²³Ne in the d5/2–s1/2–d3/2 shell model with a surface delta force

²³Ne is modelled as two protons and five neutrons outside an inert ¹⁶O core, in the finite basis of the orbits 0d5/2, 1s1/2 and 0d3/2 at ε = 0, 0.9 and 5.1 MeV. They interact only through the surface delta force −4πA δ(Ω₁₂), with all radial integrals set to 1 and A = 1 MeV for pairs of isospin 0 and 0.7 MeV for isospin 1. Bound the ground-state energy E, the lowest of 6,457 levels.

After allowing for any numerical error, bounds are rounded outwards (lower ones down, upper ones up). Gaps come from the printed numbers, and each set of other percentages is rounded to sum to 100%, counting any unlisted rest.

Diagonal elements of the interaction V, in MeV:
d5/2–d5/2, J = 0…5: −2.10, −1.63, −0.48, −0.91, −0.20, −1.43
d5/2–s1/2, J = 2, 3: −0.80, −2.00 (T = 0) and −0.84, 0 (T = 1)
d5/2–d3/2, J = 1…4: −3.60, −1.43, −0.74, −1.43 (T = 0) and 0, −0.24, 0, −0.80 (T = 1)
s1/2–s1/2, J = 0, 1: −0.70, −1.00
s1/2–d3/2, J = 1, 2: −2.00, −1.20 (T = 0) and 0, −0.56 (T = 1)
d3/2–d3/2, J = 0…3: −1.40, −1.20, −0.28, −1.20
Between J = 0 pairs in d5/2, s1/2, d3/2, V ≈ [−2.10, −1.21, −1.71; −1.21, −0.70, −0.99; −1.71, −0.99, −1.40].

Average over all determinants of protons (d5/2)², neutrons (d5/2)⁵. Pair counts times means of the unrounded V, isospin 0 then 1, are (35/6)·(−1.2857) + (91/6)·(−0.4200) for d5/2–d5/2. With Σε = 0, this centroid gives E ≤ −13.86.

H is the sum over 21 pairs of V + (ε₁ + ε₂)/6, whose lowest eigenvalues, with their (J, T), are at least −5.419 (1, 0), −3.708 (0, 1), −3.223 (3, 0) and −2.726 (2, 0). So E ≥ 21·(−5.419) ≥ −113.80. By Sasaki's bound one pair state holds at most (7 − 1)/2 = 3 pairs, so filling the multiplets gives E ≥ 9·(−5.419) + 9·(−3.708) + 3·(−3.223) ≥ −91.82.

Minimizing ⟨H⟩ over two-body density matrices that obey necessary conditions gives a lower bound. Coupled to good angular momentum, the matrix has 63 entries, with ⟨T²⟩ ≥ 15/4. D, Q and G require ⟨O†O⟩ ≥ 0 for O = aa, a†a† and a†a, and T1 and T2 require ⟨O†O + OO†⟩ ≥ 0 for a†a†a† and a†a†a, in blocks labelled by the rank and isospin of O. Where a row's optimum clearly violates a block not yet imposed, one is named. The last row gives up isospin averaging, to fix exactly Z = 2 valence protons.
conditions | blocks, largest size | E ≥ | gap | violated eigenvalue | time
D | 10, 5 | −88.13 | 783% | G(1, 0): −1.6 | 20 ms
DQ | 20, 5 | −88.13 | 783% | G(1, 0): −1.6 | 40 ms
DG | 22, 8 | −31.92 | 115% | T2(5/2, 1/2): −0.20 | 70 ms
DQG | 32, 8 | −31.92 | 115% | T2(5/2, 1/2): −0.20 | 80 ms
+T1 | 45, 22 | −31.79 | 113% | T2(5/2, 1/2): −0.16 | 0.2 s
+T2 | 60, 66 | −27.18 | 58% | – | 0.8 s
+sharp Z | 64, 130 | −24.53 | 27% | – | 15 s
From above, Hartree–Fock (0.2 s) gives −19.57 and diagonalization (6,457 states, 0.3 s) gives −22.27. So −24.53 ≤ E ≤ −22.27 MeV, with the lower bound from the +sharp Z row, whose own certificate isn't printed. Gaps to that upper bound are shares of 8.41 MeV, the trial state's gain below the centroid.

In the trial state, the DQG certificate's squares make up its gap of 9.65 MeV (G 81%, D 19%). Of its 12 G blocks, these matter most. Listed, from unrounded values, are the lowest eigenvalue at the DQ optimum, the MeV lost if the block is dropped, its squares' value in the trial state, and the main transitions in its leading square.
block | eigenvalue | loss | value | transitions
(1, 0) | −1.58 | 8.7 | 0.52 | 51% d3/2→d5/2, 34% d3/2→d3/2, 6% s1/2→s1/2
(2, 1) | −0.27 | 2.5 | 2.61 | 27% d3/2→s1/2, 22% s1/2→d5/2, 17% d3/2→d5/2
(3, 0) | −1.51 | 2.3 | 1.82 | 32% d5/2→s1/2, 22% s1/2→d5/2, 22% d3/2→d5/2
(2, 0) | −1.54 | 1.2 | 1.02 | 52% d3/2→d5/2, 22% d3/2→s1/2, 8% s1/2→d3/2
(1, 1) | −0.31 | 0.51 | 1.39 | 50% d3/2→d5/2, 17% d5/2→d5/2, 14% d5/2→d3/2
(3, 1) | −0.34 | 0.013 | 0.45 | 34% d5/2→s1/2, 26% s1/2→d5/2, 25% d5/2→d5/2

The orbits' occupations (uncertified), and the number of pairs in the fullest J = 0 isotriplet, with I the total spin:
optimum | d5/2 | s1/2 | d3/2 | pairs | ⟨I²⟩
DQ | 4.18 | 1.26 | 1.56 | 15.00 | −205.0
DQG | 4.23 | 1.59 | 1.18 | 1.39 | 0.1
+T1 | 4.28 | 1.46 | 1.26 | 1.37 | 0.1
+T2 | 4.85 | 1.52 | 0.62 | 1.58 | 0.7
Hartree–Fock | 4.86 | 1.66 | 0.48 | 0.91 | 16.2
diagonalization | 4.92 | 1.60 | 0.48 | 1.45 | 0.8

The lowest level of each of these spins, with the same H, has these two lower bounds and upper bound:
I | DQG | +T2, proton number fixed exactly | E ≤
1/2 | −31.90 | −24.47 | −22.27
3/2 | −31.68 | −24.19 | −21.72
5/2 | −31.27 | −23.69 | −22.05
7/2 | −30.64 | −22.96 | −20.93
9/2 | −29.81 | −21.97 | −19.75
11/2 | −28.77 | −20.69 | −18.23
13/2 | −27.49 | −19.06 | −16.96
These figures can't order I = 3/2, 5/2 or 7/2 against I = 1/2. Above the I = 1/2 level, I = 9/2 lies at 0.30 to 4.72, I = 11/2 lies at 1.58 to 6.24 and I = 13/2 lies at 3.21 to 7.51 MeV.